Handy–Bessis bounds for the potential x⁴ − 0.1x² + x on x > 0

A particle is held in x > 0 by a hard wall, where ψ = 0. It has H = p² + V, with V = x⁴ − 0.1x² + x and ħ = 2m = 1. Bound the lowest level, E₀.

Bounds, including derived ones, are rounded outwards (lower ones down, upper ones up). Widths come from the printed numbers.

The lowest state has no node, so μₜ = ∫xᵗψ dx are the moments of a positive measure. For a test function h, (H − E)h = R with
  R = −h″ + (x⁴ − 0.1x² + x − E)h.
At E = E₀, ∫Rψ dx = −σh(0), where σ = |ψ′| at x = 0. Taking h = xᵗ gives
  μₜ₊₄ − 0.1μₜ₊₂ + μₜ₊₁ − Eμₜ − t(t − 1)μₜ₋₂ + σδₜ₀ = 0
With μ₀ = 1, in terms of E, μ₁, μ₂, μ₃ and μ₄,
  σ = E − μ₁ + 0.1μ₂ − μ₄
  μ₅ = Eμ₁ − μ₂ + 0.1μ₃
  μ₆ = 2 + Eμ₂ − μ₃ + 0.1μ₄
  μ₇ = 6μ₁ + 0.1Eμ₁ − 0.1μ₂ + 0.01μ₃ + Eμ₃ − μ₄

Their Hankel matrix must be positive, also when weighted by x. For instance,
  μ₃μ₅ − μ₄² = Eμ₁μ₃ − μ₂μ₃ + 0.1μ₃² − μ₄² ≥ 0
  μ₄μ₆ − μ₅² = 2μ₄ − E²μ₁² + 2Eμ₁μ₂ − 0.2Eμ₁μ₃ − μ₂² + 0.2μ₂μ₃ + Eμ₂μ₄ − 0.01μ₃² − μ₃μ₄ + 0.1μ₄² ≥ 0
Where that fails, some h has R > 0 and is not negative at a wall, which the integral above forbids at E₀. At E = 3.6,
  h = x⁴ − 12x² + 17x + 0.2
  h″ = 12x² − 24
  R = x⁸ − 12.1x⁶ + 18x⁵ − 2.2x⁴ − 13.7x³ + 48.18x² − 61x + 23.28
R is positive for x > 0, with minimum 0.29 at x ≈ 0.800. As h > 0 too, the local energy E + R/h exceeds E, and E₀ > 3.6 (Barta).
At E = 4.9,
  h = x⁶ − 22x⁴ + 51x³ − 14x² − 31.5x + 0.2
  h″ = 30x⁴ − 264x² + 306x − 28
  R = x¹⁰ − 22.1x⁸ + 52x⁷ − 16.7x⁶ − 58.6x⁵ + 130.4x⁴ − 260.75x³ + 301.08x² − 151.45x + 27.02
R is positive for x > 0, with minimum 0.14 at x ≈ 1.30. Here h(0) = 0.2, and h changes sign at x ≈ 0.00633 and 1.90. Kept only where h < 0, so that hR < 0, the test function is a trial state of energy below E, so E₀ < 4.9.
The table has the best bounds found as more moments are used, each with an exactly checked h. Diagonalization guides the search for E. The interval's width is relative to the first excitation energy, E₁ − E₀ ≈ 8.02.

moments up to | matrix size | E₀ | width | seconds
x⁴ | 3 | ≥ −0.1 | — | 0.02
x⁶ | 4 | ≥ −0.1 | — | 0.03
x⁸ | 5 | ≥ 3.8 | — | 0.04
x¹⁰ | 6 | [4.17, 4.82] | 0.081 | 0.05
x¹² | 7 | [4.542, 4.68] | 0.017 | 0.06
x¹⁴ | 8 | [4.566, 4.592] | 0.0032 | 0.08
x¹⁶ | 9 | [4.5809, 4.5855] | 5.7×10⁻⁴ | 0.1
x²⁰ | 11 | [4.58256, 4.58270] | 1.7×10⁻⁵ | 0.2
x²⁴ | 13 | [4.5826217, 4.5826259] | 5.2×10⁻⁷ | 0.2
x²⁸ | 15 | [4.58262390, 4.58262404] | 1.7×10⁻⁸ | 0.3

With moments up to x¹⁰: without the matrix weighted by x, only E₀ ≥ 0.6 is found. Any positive factor may multiply both the measure and the test function, which changes the recursion. With moments up to x¹⁰, and factors scaled to the diagonalized state's size:

factor | E₀ | width
exp(−0.7x) | [4.22, 4.73] | 0.064
exp(−2x) | [4.47, 5.3] | 0.10
exp(−4x) | [4.0, 4.82] | 0.10
exp(−0.4x²) | [4.52, 4.69] | 0.021
exp(−x²) | [4.52, 4.596] | 0.0095
exp(−2x²) | [−2.0, 5.3] | 0.91

With the factor exp(−x²),
  R = −h″ + 4xh′ + (x⁴ − 4.1x² + x + 2 − E)h
  μₜ₊₄ − 4.1μₜ₊₂ + μₜ₊₁ + [2(2t + 1) − E]μₜ − t(t − 1)μₜ₋₂ + σδₜ₀ = 0
At E = 4.5,
  h = x⁶ − 6x⁵ + 6x⁴ + 10x³ − 2x² + 39x + 0.02
  h′ = 6x⁵ − 30x⁴ + 24x³ + 30x² − 4x + 39
  h″ = 30x⁴ − 120x³ + 72x² + 60x − 4
  R = x¹⁰ − 6x⁹ + 1.9x⁸ + 35.6x⁷ − 11.1x⁶ − 101x⁵ + 69.22x⁴ + 53.1x³ − 44.082x² − 1.48x + 3.95
R is positive for x > 0, with minimum 0.089 at x ≈ 0.519. Also h > 0, so E₀ > 4.5.
At E = 4.6,
  h = x⁶ + 20x⁵ − 33x⁴ − 25.3x³ − 7x² − 178x + 0.02
  h′ = 6x⁵ + 100x⁴ − 132x³ − 75.9x² − 14x − 178
  h″ = 30x⁴ + 400x³ − 396x² − 151.8x − 14
  R = x¹⁰ + 20x⁹ − 37.1x⁸ − 106.3x⁷ + 169.7x⁶ + 240.73x⁵ − 468.78x⁴ + 84.98x³ + 180.118x² − 97.38x + 13.948
R is positive for x > 0, with minimum 0.030 at x ≈ 0.337. Here h(0) = 0.02, and h changes sign at x ≈ 1.12×10⁻⁴ and 2.49, so E₀ < 4.6.

moments up to | E₀ with this factor | width | seconds
x⁴ | ≥ −0.9 | — | 0.03
x⁶ | ≥ 1.9 | — | 0.2
x⁸ | [4.34, 4.89] | 0.069 | 0.05
x¹⁰ | [4.52, 4.596] | 0.0095 | 0.05
x¹² | [4.5817, 4.592] | 0.0013 | 0.07
x¹⁴ | [4.5818, 4.58290] | 1.4×10⁻⁴ | 0.08
x¹⁶ | [4.58255, 4.582672] | 1.5×10⁻⁵ | 0.09
x²⁰ | [4.5826222, 4.58262421] | 2.5×10⁻⁷ | 0.2

Together, these bounds put E₀ in [4.58262390, 4.58262404].

Let E* be the lowest level for V = x⁴ − 0.1x² + 0.5x. With test functions exp(−x²) h,
  R = −h″ + 4xh′ + (x⁴ − 4.1x² + 0.5x + 2 − E)h
  μₜ₊₄ − 4.1μₜ₊₂ + 0.5μₜ₊₁ + [2(2t + 1) − E]μₜ − t(t − 1)μₜ₋₂ + σδₜ₀ = 0
  σ = −2 + E − 0.5μ₁ + 4.1μ₂ − μ₄
  μ₅ = −6μ₁ + Eμ₁ − 0.5μ₂ + 4.1μ₃
  μ₆ = 2 − 10μ₂ + Eμ₂ − 0.5μ₃ + 4.1μ₄
At E = 3.8,
  h = x⁴ + 300x³ − 30x² + 800x + 5
  h′ = 4x³ + 900x² − 60x + 800
  h″ = 12x² + 1800x − 60
  R = x⁸ + 300x⁷ − 34.1x⁶ − 429.5x⁵ + 292.2x⁴ − 235x³ + 181.5x² − 37.5x + 51
R is positive for x > 0, with minimum 49 at x ≈ 0.131. Also h > 0, so E* > 3.8.
At E = 4.6,
  h = x⁴ − 2.2x³ − 0.2x² − 3.6x + 0.02
  h′ = 4x³ − 6.6x² − 0.4x − 3.6
  h″ = 12x² − 13.2x − 0.4
  R = x⁸ − 2.2x⁷ − 4.3x⁶ + 5.92x⁵ + 13.14x⁴ − 6.02x³ − 14.962x² + 8.17x + 0.348
R is positive for x > 0, with minimum 0.12 at x ≈ 0.773. Here h(0) = 0.02, and h changes sign at x ≈ 0.00555 and 2.75, so E* < 4.6.
Moments up to x²⁰ put E* in [4.1495442, 4.14954653], and E* − E₀ in [−0.43307984, −0.43307737].